Rydberg blockade on a pentakis dodecahedron, at detuning Δ = 0

Among 32 atoms, the blockaded pairs are the path 1–2–…–32, 1–4, 1–5, 1–16, 1–17, 2–4, 2–10, 2–15, 2–16, 3–7, 3–9, 3–10, 4–6, 4–7, 5–17, 5–18, 5–19, 6–19, 6–20, 7–9, 7–20, 8–12, 8–20, 8–22, 9–11, 9–12, 10–14, 10–15, 11–13, 11–14, 12–22, 12–23, 13–23, 13–31, 13–32, 14–29, 14–31, 15–29, 16–28, 16–29, 17–27, 17–28, 18–25, 18–27, 19–21, 19–25, 20–22, 21–24, 21–25, 22–24, 23–32, 24–26, 24–32, 25–27, 26–30, 26–32, 27–30, 28–30, 29–31, 30–32. No such pair may be doubly excited. In units of half the Rabi frequency, H = −Σ σˣᵢ − Δk on the allowed configurations, where k counts excited atoms and Δ = 0. Bound the lowest energy E₀.

Bounds, including those on Hψ/ψ, ⟨k⟩ and the cliques' levels, are rounded outwards (lower ones down, upper ones up). Widths come from the printed bounds.

Keeping the blockade only inside the cliques {1,5,17}, {2,3,4}, {6,19,20}, {7,8,9}, {10,11,14}, {12,22,23}, {13,31,32}, {15}, {16,28,29}, {18}, {21,24,25}, {26,27,30} enlarges the space, which can only lower the energy. Each clique is then a superatom whose drive grows as √size, with lowest level −√3 > −1.733 and −√1 = −1, so E₀ ≥ −10×1.733 − 2×1 = −19.33.

Off-diagonal elements are ≤ 0, so E₀ ≥ min Hψ/ψ for any ψ > 0 (Barta). The N(k) configurations with k excitations leave at most F(k) atoms free to be excited. Take ψ = 0.61ᵏ. Then Hψ/ψ (last column) is lowest for an excited set that leaves the most free:
k | N | such a set | its free atoms | F | −k/0.61 − 0.61F ≥
0 | 1 | {} | {1…32} | 32 | −19.52
1 | 32 | {1} | {3,6…15,18…32} | 26 | −17.5
2 | 406 | {1,3} | {6,8,11…15,18…32} | 22 | −16.7
3 | 2620 | {1,3,6} | {8,11…15,18,21…32} | 19 | −16.51
4 | 9205 | {1,3,6,8} | {11,13,14,15,18,21,23…32} | 16 | −16.32
5 | 17,604 | {1,3,6,8,11} | {15,18,21,23…32} | 13 | −16.13
6 | 17,598 | {1,3,6,8,11,15} | {18,21,23…28,30,31,32} | 11 | −16.55
7 | 8744 | {1,3,6,8,11,15,18} | {21,23,24,26,28,30,31,32} | 8 | −16.36
8 | 2340 | {1,3,6,8,11,15,18,21} | {23,26,28,30,31,32} | 6 | −16.78
9 | 480 | {1,3,6,8,11,15,18,21,23} | {26,28,30,31} | 4 | −17.2
10 | 86 | {1,3,6,8,11,15,18,21,23,26} | {28,31} | 2 | −17.62
11 | 12 | {1,3,6,8,11,15,18,21,23,26,28} | {31} | 1 | −18.65
12 | 1 | {1,3,6,8,11,15,18,21,23,26,28,31} | {} | 0 | −19.68
So this ψ gives E₀ ≥ −19.68. From above, ψ = 0.45ᵏ weights the rows by N×0.2025ᵏ, mostly k = 0 (1.5%), k = 1 (9.4%), k = 2 (24.2%), k = 3 (31.7%), k = 4 (22.5%), k = 5 (8.7%) and k = 6 (1.8%). The unrounded weights give ⟨k⟩ ≥ 2.98576, so E₀ ≤ −(2/0.45)⟨k⟩ ≤ −13.27.

Now let ψ be any function of k. Barta gives E₀ ≥ −16.42 if every ratio r(k) = ψ(k+1)/ψ(k) has F(k)r(k) ≤ 16.42 − k/r(k−1). Rounding each down:
  r(0) = 16.42/32 → 0.513
  r(1) = (16.42 − 1/0.513)/26 → 0.556
  r(2) = (16.42 − 2/0.556)/22 → 0.582
  r(3) = (16.42 − 3/0.582)/19 → 0.592
  r(4) = (16.42 − 4/0.592)/16 → 0.603
  r(5) = (16.42 − 5/0.603)/13 → 0.625
  r(6) = (16.42 − 6/0.625)/11 → 0.62
  r(7) = (16.42 − 7/0.62)/8 → 0.641
  r(8) = (16.42 − 8/0.641)/6 → 0.656
  r(9) = (16.42 − 9/0.656)/4 → 0.675
  r(10) = (16.42 − 10/0.675)/2 → 0.802
  r(11) = (16.42 − 11/0.802)/1 → 2.704
and finally 16.42 − 12/2.704 ≈ 12 ≥ 0. This is a tridiagonal eigenproblem with squared off-diagonals (k+1)F(k) = 32, 52, 66, 76, 80, 78, 77, 64, 54, 40, 22, 12. Rayleigh's upper bound replaces F(k) by its mean (k+1)N(k+1)/N(k), giving 32, 2²×406/32 ≈ 50.8, 3²×2620/406 ≈ 58.1, 4²×9205/2620 ≈ 56.2, 5²×17604/9205 ≈ 47.8, 6²×17598/17604 ≈ 36.0, 7²×8744/17598 ≈ 24.3, 8²×2340/8744 ≈ 17.1, 9²×480/2340 ≈ 16.6, 10²×86/480 ≈ 17.9, 11²×12/86 ≈ 16.9, 12²×1/12 ≈ 12.0.

Or each excited atom brings its own factor:
atoms | neighbours | factor | true occupation ≈
1, 3, 6, 8, 11, 15, 18, 21, 23, 26, 28, 31 | 1: {2,4,5,16,17} | 0.69 | 0.21
2, 4, 5, 7, 9, 10, 12, 13, 14, 16, 17, 19, 20, 22, 24, 25, 27, 29, 30, 32 | 2: {1,3,4,10,15,16} | 0.46 | 0.05
Of the 59,129 configurations, none is worse than the first of these three:
  none excited, all free: −12×0.69 − 20×0.46 ≥ −17.480
  {2,5,9,13,20,24,27,29} excited, none free: −8/0.46 ≥ −17.392
  {1,3,6,8,11,15,18,21,23,26,28,31} excited, none free: −12/0.69 ≥ −17.392
So E₀ ≥ −17.480, against −19.68 with one factor.

Barta's and Rayleigh's bounds, each optimized separately, with parameters counted after symmetry and widths relative to the 13.5667 that driving provably gains:
  ψ(k), from the two tridiagonal eigenvalues (12 parameters): [−16.4122, −13.2950], 23%
  a factor per excited atom (2 parameters, 0.1 s): [−17.4356, −13.4771], 29%
  × a function of k (13 parameters, 0.6 s): [−15.2077, −13.5011], 13%
  × a factor per free atom (15 parameters, 0.7 s): [−14.0472, −13.5562], 3.6%
  × second-neighbour pair factors (17 parameters, 0.7 s): [−13.8121, −13.5629], 1.8%
  eigenvector (all 59,129 configurations, 0.3 s): [−13.5668, −13.5667]

Elsewhere ψ(k) gives [−6.36, −6.12] at Δ = −4, [−30.33, −27.94] at Δ = 2 and [−240.60, −240.59] at Δ = 20. For large Δ the ends approach −12Δ − 12/Δ and −12Δ − 12.0/Δ.